Bosons at fillings 1, 3/2 and 20 of the lowest Landau level, with bare Coulomb repulsion

Spinless bosons on the infinite plane are confined to the lowest Landau level, with ν particles per flux quantum. Lengths are in magnetic lengths. The pair potential is v(r) = 1/r, with transform v̂(k) = 2π/k. We bound ε, the least interaction energy per particle less the uniform mean field, in this projected model.

Bounds are rounded outwards: lower ones and their terms down, and upper ones (the trial states' energies) up. Gaps and percentages come from the printed numbers.

The guiding centres Rⱼ have a structure factor s = ⟨|Σⱼ exp(ik·Rⱼ)|²⟩/N ≥ 0, averaged over angles and without the mean density's peak. Write x = k² and [f] = ∫s f exp(−x/2) dx. A particle has on average aₘ = 2ν − 2(−1)ᵐ + [Lₘ] ≥ 0 partners of relative angular momentum m, with Laguerre's Lₘ(x). The statistics make aₘ = 0 for odd m. With U = 1/(2√x), ε = ε₀ + [U]/2, where ε₀ = −½∫U exp(−x/2) dx = −0.6267, rounded down. Since s ≥ 0, any W ≤ U has [W] ≤ [U]. A certificate is a W whose moment the constraints bound from below. Interval arithmetic proves each inequality for all x > 0.

ν = 1.
W = −0.0461L₁ + 0.0098L₃ + 0.0061L₄ + 0.0023L₅ = −0.0279 − 0.0192x + 0.089x²/2 − 0.0572x³/6 + 0.0176x⁴/24 − 0.0023x⁵/120 ≤ U

x | 0.5 | 1 | 2 | 4 | 6.5 | 10 | 14
U | 0.7071 | 0.5000 | 0.3536 | 0.2500 | 0.1961 | 0.1581 | 0.1336
W | −0.0275 | −0.0114 | 0.0466 | 0.1653 | 0.1960 | 0.1134 | 0.1293

So [W] = 0.0802 + 0.0558ν + 0.0061a₄, and ε ≥ −0.6267 + 0.0680 = −0.5587.

ν = 3/2.
W = −0.034L₁ + 0.006L₃ = −0.028 + 0.016x + 0.018x²/2 − 0.006x³/6 ≤ U

x | 0.5 | 1 | 2 | 4 | 7.4 | 10 | 15
U | 0.7071 | 0.5000 | 0.3536 | 0.2500 | 0.1838 | 0.1581 | 0.1291
W | −0.0179 | −0.0040 | 0.0320 | 0.1160 | 0.1780 | 0.0320 | −1.138

So [W] = 0.056 + 0.056ν, and ε ≥ −0.6267 + 0.0700 = −0.5567.

ν = 20. Use the same certificate.

So [W] = 0.056 + 0.056ν, and ε ≥ −0.6267 + 0.5880 = −0.0387.

From above, a condensate with one vortex in each cell of area 2π has ε = νΣU(G²) exp(−G²/2), over nonzero reciprocal vectors. The triangular lattice's first shells, of six each, have G² = 4π/√3 times 1, 3 and 4, where U = 0.1856, 0.1072 and 0.09281. The table sums all shells, unrounded.

State | ν = 1 | ν = 3/2 | ν = 20
triangular vortex lattice | 0.030 | 0.045 | 0.593
square vortex lattice | 0.036 | 0.054 | 0.711

Optimized lower bounds follow, first from the pair constraints up to a given m, and last with one group of them left out.

Constraints | ν = 1 | ν = 3/2 | ν = 20 | Time
s ≥ 0 alone | −0.627 | −0.627 | −0.627 | –
m ≤ 1 | −0.627 | −0.627 | −0.627 | 0.1 s
m ≤ 3 | −0.569 | −0.555 | −0.020 | 0.05 s
m ≤ 5 | −0.559 | −0.545 | 0.0008 | 0.07 s
m ≤ 7 | −0.559 | −0.545 | 0.0008 | 0.1 s
m ≤ 11 | −0.557 | −0.543 | 0.003 | 0.1 s
m ≤ 15 | −0.557 | −0.543 | 0.004 | 0.1 s
m ≤ 19 | −0.557 | −0.543 | 0.004 | 0.1 s
m ≤ 19 without the statistics' zeros | −0.627 | −0.627 | −0.627 | –
m ≤ 19 without aₘ ≥ 0 | −0.568 | −0.553 | −0.005 | –

With gaps relative to |ε₀|:
At ν = 1, −0.557 ≤ ε ≤ 0.030 (94%).
At ν = 3/2, −0.543 ≤ ε ≤ 0.045 (94%).
At ν = 20, 0.004 ≤ ε ≤ 0.593 (94%).

The first amplitudes at the relaxations' optima are uncertified, and 0 means under 0.0005.

m | 0 | 2 | 4 | 6
pseudopotential Vₘ | 0.886 | 0.332 | 0.242 | 0.200
ν = 1: aₘ with pair constraints | 0.72 | 7.38 | 0 | 4.36
in the best trial state | 2.32 | 6.13 | 0 | 8.57
ν = 3/2: aₘ with pair constraints | 1.87 | 10.47 | 0 | 8.32
in the best trial state | 3.48 | 9.20 | 0 | 12.86
ν = 20: aₘ with pair constraints | 44.77 | 123.97 | 0 | 165.88
in the best trial state | 46.38 | 122.63 | 0 | 171.42